Binary alloy on the three-layer fcc(100) film, with V₁, V₁′, V₁″, ε_A and ε_B

The infinite three-layer fcc(100) film consists of the integer points (x, y, z) with x + y + z even and z = 0, 2 (type A) or 1 (type B), with metric R² = x² + y² + z². Each site has an occupation n = 0 or 1, and H = Σ V nᵢnⱼ, counting each pair once, with couplings labelled by symmetry class. A solute atom also costs ε_A on type A and ε_B on type B. A solute atom has n = 1, and a host atom n = 0.

class | R² | example | pairs per site
1 | 2 | (0,0,0) to (1,0,1), A–B | 8/3
1′ | 2 | (0,0,0) to (1,1,0), A–A | 4/3
1″ | 2 | (1,0,1) to (0,1,1), B–B | 2/3

Bound the least energy per site E₀ at each concentration θ from 0 to 1, for (V₁, V₁′, V₁″, ε_A, ε_B) = (3, 2, 2, 0, 1), (20, 12, −13, 0, 2), (10, 9, 6, 10, 0), (5, 2, 5, 5, 0) and (20, −8, 11, 0, 13).

With spatial averages θ = ⟨n⟩ and P = ⟨nᵢnⱼ⟩, the energy per site is E = (8/3)V₁P₁ + (4/3)V₁′P₁′ + (2/3)V₁″P₁″ + (2/3)ε_A θ_A + (1/3)ε_B θ_B. An inequality that holds in every state of a small cluster can be averaged over all the cluster's symmetry images. That makes it a linear constraint on these moments in any configuration, periodic or not. Below, a, b, c, … are the values on a cluster's sites, in order, and brackets give the classes of their pairs. Coexisting domains of two structures attain the chord between their points (θ, E). Kanamori's method proves a chord to be E₀ by writing E minus the chord as a sum of nonnegative terms. Overall θ = (2θ_A + θ_B)/3.

For (3, 2, 2, 0, 1), E = (1/3)θ_B + 8P₁ + (8/3)P₁′ + (4/3)P₁″. A search of periodic cells suggests these structures, with moments (θ_A, θ_B, P₁, P₁′, P₁″):
I: the pure host; (0, 0, 0, 0, 0); θ = 0, E = 0
II: solute atoms only at (0,0,0), (0,0,2), with periods (2,0,0), (0,2,0) (6-site cell); (1/2, 0, 0, 0, 0); θ = 1/3, E = 0
III: solute atoms on type A and host atoms on type B; (1, 0, 0, 1, 0); θ = 2/3, E = 8/3
IV: host atoms only where 2x + z ≡ 1 mod 4 (6-site cell); (1, 1/2, 1/2, 1, 0); θ = 5/6, E = 41/6
V: the pure solute; (1, 1, 1, 1, 1); θ = 1, E = 37/3

Chord I–II is exact, as E = (1/3)θ_B + 8P₁ + (8/3)P₁′ + (4/3)P₁″ ≥ 0.
On the equilateral triangle a (0,0,0), b (1,1,0), c (1,0,1) [types AAB; ac, bc in class 1; ab in 1′], the integer N = a+b+c has ⟨N⟩ = 2θ_A + θ_B and ⟨N²⟩ = 2θ_A + θ_B + 4P₁ + 2P₁′, so (N−1)(N−2) ≥ 0 gives L₁ = 1 − 2θ_A − θ_B + 2P₁ + P₁′ ≥ 0.
Chord II–III is exact, as E − (8θ − 8/3) = (8/3)L₁ + (1/3)θ_B + (8/3)P₁ + (4/3)P₁″ ≥ 0.
On (0,0,0), (1,1,0) [types AA; in class 1′], L₂ = ⟨(1−a)(1−b)⟩ = 1 − 2θ_A + P₁′ ≥ 0.
On (0,0,0), (1,0,1) [types AB; in class 1], L₃ = ⟨(1−a)(1−b)⟩ = 1 − θ_A − θ_B + P₁ ≥ 0.
Chord III–IV is exact, as E − (25θ − 14) = (8/3)L₂ + 8L₃ + (10/3)(1 − θ_A) + (4/3)P₁″ ≥ 0.
On (1,0,1), (0,1,1) [types BB; in class 1″], L₄ = ⟨(1−a)(1−b)⟩ = 1 − 2θ_B + P₁″ ≥ 0.
Chord IV–V is exact, as E − (33θ − 62/3) = (8/3)L₂ + 8L₃ + (4/3)L₄ + (26/3)(1 − θ_A) ≥ 0.

The formation energies E − (37/3)θ are −37/9 (II), −50/9 (III) and −31/9 (IV). A linear program at fixed θ also bounds E₀, starting from the range that the one-site moments leave each term alone (Fréchet's inequalities). At the θ of II, III and IV these already give E₀ ≥ 0, 8/3 and 41/6, which they attain. The L add nothing there.

For (20, 12, −13, 0, 2), E = (2/3)θ_B + (160/3)P₁ + 16P₁′ − (26/3)P₁″. The candidates are:
I: θ = 0, E = 0
VI: host atoms on type A and solute atoms on type B; (0, 1, 0, 0, 1); θ = 1/3, E = −8
III: θ = 2/3, E = 16
V: θ = 1, E = 184/3

On the sites of L₄, L₅ = ⟨a(1−b)⟩ = θ_B − P₁″ ≥ 0.
Chord I–VI is exact, as E + 24θ = (26/3)L₅ + 16θ_A + (160/3)P₁ + 16P₁′ ≥ 0.
Chord VI–III is exact, as E − (72θ − 32) = 16L₁ + 16L₃ + (26/3)L₅ + (16/3)P₁ ≥ 0.
Chord III–V is exact, as E − (136θ − 224/3) = 16L₂ + (160/3)L₃ + (26/3)L₅ + (16/3)(1 − θ_A) ≥ 0.
The formation energies E − (184/3)θ are −256/9 (VI) and −224/9 (III).

For (10, 9, 6, 10, 0), E = (20/3)θ_A + (80/3)P₁ + 12P₁′ + 4P₁″. The candidates are:
I: θ = 0, E = 0
VII: solute atoms only where 2x + z ≡ 1 mod 4 (6-site cell); (0, 1/2, 0, 0, 0); θ = 1/6, E = 0
II: θ = 1/3, E = 10/3
VIII: solute atoms only where 2x + z ≡ 0, 1 mod 4 (6-site cell); (1/2, 1/2, 1/4, 0, 0); θ = 1/2, E = 10
III: θ = 2/3, E = 56/3
IV: θ = 5/6, E = 32
V: θ = 1, E = 148/3

Chord I–VII is exact, as E = (20/3)θ_A + (80/3)P₁ + 12P₁′ + 4P₁″ ≥ 0.
On the regular tetrahedron a (0,0,0), b (1,1,0), c (1,0,1), d (0,1,1) [types AABB; ac, ad, bc, bd in 1; ab in 1′; cd in 1″], N = a+b+c+d has ⟨N⟩ = 2θ_A + 2θ_B and ⟨N²⟩ = 2θ_A + 2θ_B + 8P₁ + 2P₁′ + 2P₁″, so (N−1)(N−2) ≥ 0 gives L₆ = 1 − 2θ_A − 2θ_B + 4P₁ + P₁′ + P₁″ ≥ 0.
Chord VII–II is exact, as E − (20θ − 10/3) = (10/3)L₆ + (40/3)P₁ + (26/3)P₁′ + (2/3)P₁″ ≥ 0.
Chord II–VIII is exact, as E − (40θ − 10) = (20/3)L₁ + (10/3)L₆ + 2P₁′ + (2/3)P₁″ ≥ 0.
On (0,0,0), (1,0,1), (0,1,1) [types ABB; ab, ac in 1; bc in 1″], (a+b+c−1)(a+b+c−2) ≥ 0 gives L₇ = 1 − θ_A − 2θ_B + 2P₁ + P₁″ ≥ 0.
Chord VIII–III is exact, as E − (52θ − 16) = (28/3)L₁ + (8/3)L₂ + 4L₇ ≥ 0.
Chord III–IV is exact, as E − (80θ − 104/3) = 12L₂ + (56/3)L₃ + 4L₇ ≥ 0.
Chord IV–V is exact, as E − (104θ − 164/3) = 12L₂ + (80/3)L₃ + 4L₄ + 12(1 − θ_A) ≥ 0.
The formation energies E − (148/3)θ are −74/9 (VII), −118/9 (II), −44/3 (VIII), −128/9 (III) and −82/9 (IV). At θ = 2/3 the linear program's bound, with Fréchet's inequalities always kept, drops from 56/3 to 53/3 without L₇. No other single L matters there.

For (5, 2, 5, 5, 0), E = (10/3)θ_A + (40/3)P₁ + (8/3)P₁′ + (10/3)P₁″. The candidates are:
I: θ = 0, E = 0
VII: θ = 1/6, E = 0
II: θ = 1/3, E = 5/3
III: θ = 2/3, E = 6
IV: θ = 5/6, E = 38/3
V: θ = 1, E = 68/3

Chord I–VII is exact, as E = (10/3)θ_A + (40/3)P₁ + (8/3)P₁′ + (10/3)P₁″ ≥ 0.
Chord VII–II is exact, as E − (10θ − 5/3) = (5/3)L₆ + (20/3)P₁ + P₁′ + (5/3)P₁″ ≥ 0.
Chord II–III is exact, as E − (13θ − 8/3) = L₁ + (5/3)L₆ + (14/3)P₁ + (5/3)P₁″ ≥ 0.
Chord III–IV is exact, as E − (40θ − 62/3) = (8/3)L₂ + (40/3)L₃ + (14/3)(1 − θ_A) + (10/3)P₁″ ≥ 0.
Chord IV–V is exact, as E − (60θ − 112/3) = (8/3)L₂ + (40/3)L₃ + (10/3)L₄ + 18(1 − θ_A) ≥ 0.
The formation energies E − (68/3)θ are −34/9 (VII), −53/9 (II), −82/9 (III) and −56/9 (IV).

For (20, −8, 11, 0, 13), E = (13/3)θ_B + (160/3)P₁ − (32/3)P₁′ + (22/3)P₁″. The candidates are:
I: θ = 0, E = 0
III: θ = 2/3, E = −32/3
IV: θ = 5/6, E = 109/6
V: θ = 1, E = 163/3

On the sites of L₂, L₈ = ⟨a(1−b)⟩ = θ_A − P₁′ ≥ 0.
Chord I–III is exact, as E + 16θ = (32/3)L₈ + (29/3)θ_B + (160/3)P₁ + (22/3)P₁″ ≥ 0.
Chord III–IV is exact, as E − (173θ − 126) = (160/3)L₃ + 62(1 − θ_A) + (32/3)(1 − P₁′) + (22/3)P₁″ ≥ 0.
Chord IV–V is exact, as E − (217θ − 488/3) = (160/3)L₃ + (22/3)L₄ + (274/3)(1 − θ_A) + (32/3)(1 − P₁′) ≥ 0.
The formation energies E − (163/3)θ are −422/9 (III) and −244/9 (IV).

The searches whose results were kept took 0.3 s.